Bounds from concavity in the spinless t–V model on a chain with triangles, pentagons and four sites per cell at n = 3/8

Spinless fermions move on an infinite one-dimensional lattice with sites A, B, C and D in each cell. Each cell's bonds, with the far end's cell offset in brackets, are of four types:
  α: A–B
  β: A–D, A–D(1)
  γ: B–C, C–B(1)
  δ: B–B(1)
Coordination numbers are 3 for A, 5 for B, and 2 for C and D.

  H = Σ_bonds [−t T_ij + V n_i n_j],

with T_ij = c†_i c_j + h.c. and n_i = c†_i c_i. Here t = 1 and V = 0.5. There are n = 3/8 fermions per site, or 3/2 per cell, and e is the ground-state energy per site. What do energy bounds at other values of V prove about w = ⟨∂H/∂V⟩ per site, in any ground state at V = 0.5?

Bounds on e and w are rounded outwards (lower ones down, upper ones up). Gaps come from the printed numbers.

Here w = 0.25⟨n_i n_j on α bonds⟩ + 0.5⟨n_i n_j on β bonds⟩ + 0.5⟨n_i n_j on γ bonds⟩ + 0.25⟨n_i n_j on δ bonds⟩, averaged over equivalent terms. The ground state at V = 0.5 is a trial state at any other V, so e(V) ≤ e(0.5) + (V − 0.5)w. A lower bound at a larger V therefore limits w from below, and one at a smaller V from above.

Lower bounds come from Anderson's argument. In a symmetry-averaged state equivalent terms have equal means, so one cell of H − μ Σ n_i has the same mean as any cluster operator h with the same total coefficient for each type of term. That mean is at least the lowest level of h over all particle numbers. The coefficients are optimized on the sites A0 B0 C0 A1 B1 D1, and then on A0 B0 C0 A1 B1 C1 D1 A2 B2 C2 D2 B3 D3, in 3 s a point. Sites are named by position, so B1 is site B of cell 1. Upper bounds are from matrix-product states of bond dimension up to 56. The gap between the two is given relative to the energy that the upper bound gains over uncorrelated sites, filled at random.

At V = 0.5, with sites numbered from 1 as listed, the coefficients on six sites, at μ = 0.29, round to
  h = −(T_12 + T_45)/2 − 2(T_16 + T_46)/2 − 2(T_23 + T_35)/2 − T_25 + 0.5(n_1 n_2 + n_4 n_5)/2 + (n_1 n_6 + n_4 n_6)/2 + (n_2 n_3 + n_3 n_5)/2 + 0.5 n_2 n_5 − 0.29(n_1 + n_4)/2 − 0.29(n_2 + n_5)/2 − 0.29 n_3 − 0.29 n_6.
With 0, 1, 2, … fermions the lowest levels are about 0.00, −2.33, −3.829, −3.831, −2.52, −0.42, 1.84. The proved minimum gives e ≥ [−3.8312 + 0.29 × 1.5]/4 ≥ −0.850. A separate certificate, not shown, has less rounded coefficients, and its own minimum over all particle numbers gives −0.849.

At V = 1, the coefficients on six sites, at μ = 0.77, round to
  h = −(T_12 + T_45)/2 − 2(T_16 + T_46)/2 − 2(T_23 + T_35)/2 − T_25 + (n_1 n_2 + n_4 n_5)/2 + 2(n_1 n_6 + n_4 n_6)/2 + 2(n_2 n_3 + n_3 n_5)/2 + n_2 n_5 − 0.77(n_1 + n_4)/2 − 0.77(n_2 + n_5)/2 − 0.77 n_3 − 0.77 n_6.
The levels are about 0.00, −2.65, −4.504, −4.41, −2.88, −0.31, 2.92. The proved minimum gives e ≥ [−4.5038 + 0.77 × 1.5]/4 ≥ −0.838.

The table's other lower bounds, including all those on 13 sites, come from separate certificates that are not shown. Unless stated otherwise, what follows uses the better lower bound in each row.
V | lower bound, 6 sites | lower bound, 13 sites | upper bound | uncorrelated sites | gap
0 | −0.874 | −0.737 | – | – | –
0.125 | −0.867 | −0.721 | – | – | –
0.25 | −0.860 | −0.705 | −0.674 | 0.053 | 4.3%
0.375 | −0.854 | −0.690 | – | – | –
0.5 | −0.849 | −0.675 | −0.643 | 0.105 | 4.3%
0.75 | −0.842 | −0.648 | – | – | –
1 | −0.838 | −0.624 | −0.591 | 0.211 | 4.1%
1.5 | −0.830 | −0.581 | – | – | –
2 | −0.824 | −0.546 | – | – | –

The chords from V = 0.5 are:
  to 0: w ≤ (−0.643 + 0.737)/0.5 ≤ 0.188
  to 0.125: w ≤ (−0.643 + 0.721)/0.375 ≤ 0.208
  to 0.25: w ≤ (−0.643 + 0.705)/0.25 ≤ 0.248
  to 0.375: w ≤ (−0.643 + 0.690)/0.125 ≤ 0.376
  to 0.75: w ≥ (−0.648 + 0.643)/0.25 ≥ −0.020
  to 1: w ≥ (−0.624 + 0.643)/0.5 ≥ 0.038
  to 1.5: w ≥ (−0.581 + 0.643) ≥ 0.062
  to 2: w ≥ (−0.546 + 0.643)/1.5 ≥ 0.064
So 0.064 ≤ w ≤ 0.188, from V = 2 and 0. The trial state has 0.116 (uncertified). With six sites the range is −0.121 to 0.462. The short chord to 0.75 is not the best, and over so small a step the gap 0.032 amounts to 0.13 in w.

At V = 0.25 the best chords go to 1.5 and 0: w ≥ (−0.581 + 0.674)/1.25 ≥ 0.074 and w ≤ (−0.674 + 0.737)/0.25 ≤ 0.252, against 0.128 in the trial state.
At V = 1 the best chords go to 2 and 0: w ≥ (−0.546 + 0.591) ≥ 0.045 and w ≤ (−0.591 + 0.737) ≤ 0.146, against 0.095 in the trial state.
These two ranges overlap, so they do not prove that w changes at all. Concavity also fills in the table: e(0.625) is at least the average of −0.675 and −0.648, so at least −0.662, and at most −0.643 + 0.125 × (0.188) ≤ −0.619.